Moment hierarchy for a compass–Heisenberg-type model on a bond-depleted face-centred cubic lattice, K = (−1, −1), J = 0.1

Spins 1/2 with Pauli matrices σ = (X, Y, Z) sit on an infinite face-centred cubic lattice with 1/4 of its bonds removed. Its 3D cell has four sites (A1 to A4), and A2(0,1,0) is A2 shifted by (0,1,0) cells. Each cell's 18 bonds form two symmetry classes:
class 1, K₁ = −1: x-bonds A1–A2, A1–A3, A1–A4, A2–A3, A2–A4, A3–A4 (making tetrahedra)
class 2, K₂ = −1: y-bonds A1–A2(0,1,0), A1–A3(−1,0,0), A1–A4(0,0,1), A2–A3(0,0,1), A2–A4(1,0,0), A3–A4(0,1,0); z-bonds A1–A2(−1,0,0), A1–A3(0,0,1), A1–A4(0,1,0), A2–A3(0,−1,0), A2–A4(0,0,1), A3–A4(1,0,0) (making a connected net)
H = Σ K σᵞᵢσᵞⱼ + J Σ σᵢ·σⱼ counts each bond once, with J = 0.1. Here γ is the bond's own axis. Bound the ground-state energy per site, e.

Bounds and proved ranges are rounded outwards (lower ends down, upper ends up), and a tiny safety margin can shift even round values. Gaps and percentages come from the printed numbers.

Let k₁, k₂ be the means of ⟨σᵞσᵞ⟩ over each class and c₁, c₂ those of ⟨σ·σ⟩ over each class. Then e = −1.5 k₁ − 3k₂ + 0.15 c₁ + 0.3 c₂. A symmetry that permutes the bonds' axes permutes X, Y and Z with them, by a rotation that includes time reversal if the permutation is odd. One bond is diagonal in Bell states, with levels 0.7, 1.1, −0.9, −0.9. Term by term, e ≥ −(9/2) × 0.9 = −4.0500.

Any state bounds e from above. These repeat a unit along the given cell vectors, perhaps with commuting or disjoint gates on top, so that interval arithmetic can evaluate them on the infinite lattice.
optimized unit | repeated by | e ≤
eight unentangled spins | (1,1,0) (1,0,1) (0,1,1) | −1.65 + 10⁻⁶
eight spins with 36 commuting gates exp(−iθSᶻSᶻ), one a bond, in local axes | (1,1,0) (1,0,1) (0,1,1) | −1.7905
one 16-site cluster | (1,0,1) (1,0,−1) (0,2,0) | −1.6988
one 16-site cluster joined by four 4-site gates | (1,0,1) (1,0,−1) (0,2,0) | −1.7469

The matrix ⟨P†Q⟩ over any list of operators is positive semidefinite in every state. A ground state averaged over symmetries keeps its energy, so entries can be equated under translations and 24 point operations, and many vanish or coincide by spin symmetries and time reversal. Optimizing over the remaining entries, or moments, is a semidefinite program, whose dual certificate is verified in interval arithmetic. The list is centred on A1, with 1 included, and reach is the sum of an operator's sites' distances from the centre, in bonds. For example, with A1, A2, A2(0,1,0), A2(−1,0,0) as sites 0 to 3, the matrix's real part includes
P \ Q | X₀ | X₁ | X₂ | iZ₀Y₂ | iZ₀Y₃
X₀ | 1 | k₁ | ⟨X₀X₂⟩ | k₂ | ⟨Y₀Y₃⟩
X₁ | k₁ | 1 | ⟨X₁X₂⟩ | 0 | 0
X₂ | ⟨X₀X₂⟩ | ⟨X₁X₂⟩ | 1 | −⟨Y₀Y₃⟩ | 0
iZ₀Y₂ | k₂ | 0 | −⟨Y₀Y₃⟩ | 1 | ⟨Y₂Y₃⟩
iZ₀Y₃ | ⟨Y₀Y₃⟩ | 0 | 0 | ⟨Y₂Y₃⟩ | 1

rung | operators added (how many) | moments | e ≥ | relative gap to −1.7905 | uncertified k₁, k₂, c₁, c₂ | seconds
1 | X, Y, Z to reach 1 (30); H's own bond strings to reach 1 (27) | 16 | −2.2188 | 24% | 0.50, 0.55, 0.36, 0.46 | <0.1
2 | X, Y, Z to reach 3 (381); H's own bond strings to reach 2 (63) | 411 | −2.2059 | 23% | 0.50, 0.55, 0.41, 0.43 | 0.6
3 | other Pauli strings on bonds to reach 2 (126) | 574 | −1.8885 | 5.5% | 0.62, 0.33, 0.53, −0.12 | 0.7
4 | other Pauli strings on bonds to reach 4 (720) | 3694 | −1.8739 | 4.7% | 0.64, 0.31, 0.56, −0.17 | 15

Starting from rung 3's −1.8885, each group of operators is either dropped or extended by one shell, and the extensions' gains were used to choose rung 4:
operators | e ≥ if dropped | next reach (how many) | moments | e ≥ if extended
X, Y, Z | −2.2188 | not run | – | –
H's own bond strings | −1.8885 | 3 (207) | 1627 | −1.8885
other Pauli strings on bonds | −2.2059 | 3 (414) | 1975 | −1.8763
Dropping X, Y, Z costs most, 0.3303 or 337% of that rung's gap. Of the extensions that were run, that of other Pauli strings on bonds gains most, 0.0122 or 12% of that rung's gap.

Rung 4 raises the −4.0500 found by hand to −1.8739, with a separate certificate that isn't printed. So −1.8739 ≤ e ≤ −1.7905, which is 0.1405 to 0.2239 below the unentangled state's −1.65. Diagonalizing 16 sites with periods (1,1,1) (1,1,−1) (1,−1,1) gives an uncertified −1.8313. Minimizing and maximizing a mean under rung 3 and e ≤ −1.7905 bounds it too.
symmetry-averaged mean | rung 4, uncertified | best trial state | proved range
k₁ | 0.641 | 0.921 | 0.162 to 0.970
k₂ | 0.315 | 0.113 | 0.079 to 0.550
c₁ | 0.562 | 0.946 | not run
c₂ | −0.173 | −0.707 | −0.819 to 0.515

At other values of J, rung 3 and a state with commuting gates, its repeating unit and angles chosen afresh for each row, give these bounds, beside the rung's uncertified means:
J | e ≥ | e ≤ | relative gap | k₁ | k₂ | c₁ | c₂
−0.5 | −3.9582 | −3.8672 | 2.4% | 0.33 | 0.44 | 0.96 | 0.95
−0.3 | −3.1130 | −2.9792 | 4.5% | 0.38 | 0.43 | 0.94 | 0.92
−0.1 | −2.3121 | −2.1737 | 6.4% | 0.44 | 0.43 | 0.85 | 0.83
0.3 | −1.9919 | −1.9805 | 0.58% | 0.97 | 0.08 | 0.96 | −0.83
0.5 | −2.2501 | −2.2499 | 0.0089% | 1.00 | 0.00 | 1.00 | −1.00
0.9 | −2.9594 | −2.9331 | 0.90% | 0.94 | −0.08 | 0.94 | −1.13